Which solvable potential comes closest to an algebraic well in five dimensions?

In the continuum in five dimensions, H = −∇² + V(r) (ħ = 1, mass ½), with V(r) = −100/(1 + r)⁴. With n radial nodes, bound the level (n = 0, ℓ = 0) by pointwise comparison with solvable potentials. Errors, in brackets, are relative to the binding energy.

Bounds are rounded outwards (lower ones down, upper ones up). Errors and the gap come from the printed numbers.

Let U be V plus the centrifugal term. If U − W ≥ c everywhere, min–max puts each level above c plus W's level, and U − W ≤ c puts it below. Each c is proved in interval arithmetic, for rounded parameters. Only some of the forms tried are listed. On each side the last is the best, leaving aside any that barely improves on a simpler one. Errors are measured from the middle of the node count's interval.

For n = 0, ℓ = 0, U = −100/(1 + r)⁴ + 2/r², and a validated node count gives −3.696 < E < −3.695.
- The Pöschl–Teller form, W = α²s(s − 1)/sinh²(αr) − α²b(b + 1) sech²(αr), has the level −α²(b − s − 2n)² if b > s + 2n. With α = 1.9, s = 1.65 and b = 2.38: W = 3.871725/sinh²(1.9r) − 29.040284 sech²(1.9r) and U − W ≥ −2.195, tightest at r ≈ 0.32 and 0.88. Adding −(1.9·0.73)² ≈ −1.924 gives E ≥ −4.12 (11%).
- Pöschl–Teller, with α = 1.7, s = 2 and b = 2.95: W = 5.78/sinh²(1.7r) − 33.675725 sech²(1.7r) and U − W ≤ 0.056, tightest at r ≈ 0.63 and 7.2. Adding −(1.7·0.95)² ≈ −2.608 gives E ≤ −2.55 (31%).
- The Kratzer form, W = s(s − 1)/r² − b/r, has the level −b²/(2n + 2s)². With s = 2.3 and b = 16.5: W = 2.99/r² − 16.5/r and U − W ≤ 9.582, tightest at r ≈ 0.19 and 0.72. Adding −(16.5/4.6)² ≈ −12.866 gives E ≤ −3.28 (11%).
- The Eckart form, W = s(s − 1)α²/sinh²(αr) − bα coth(αr), has the level −b²/(2n + 2s)² − α²(n + s)² if b > 2α(n + s)². With α = 0.96, s = 2.47 and b = 21.1: W = 3.34623744/sinh²(0.96r) − 20.256 coth(0.96r) and U − W ≤ 20.29, tightest at r ≈ 0.84. Adding −(21.1/4.94)² − 2.3712² ≈ −23.866 gives E ≤ −3.57 (3.4%).
The gap is 15%. This is how far the two best curves lie from U:
r | 0.26 | 0.46 | 0.76 | 1.2 | 1.8
probability inside r | 2% | 15% | 50% | 85% | 98%
Pöschl–Teller, below | 0.435 | 0.357 | 0.073 | 0.340 | 1.293
Eckart, above | 0.157 | 0.119 | 0.007 | 0.069 | 0.174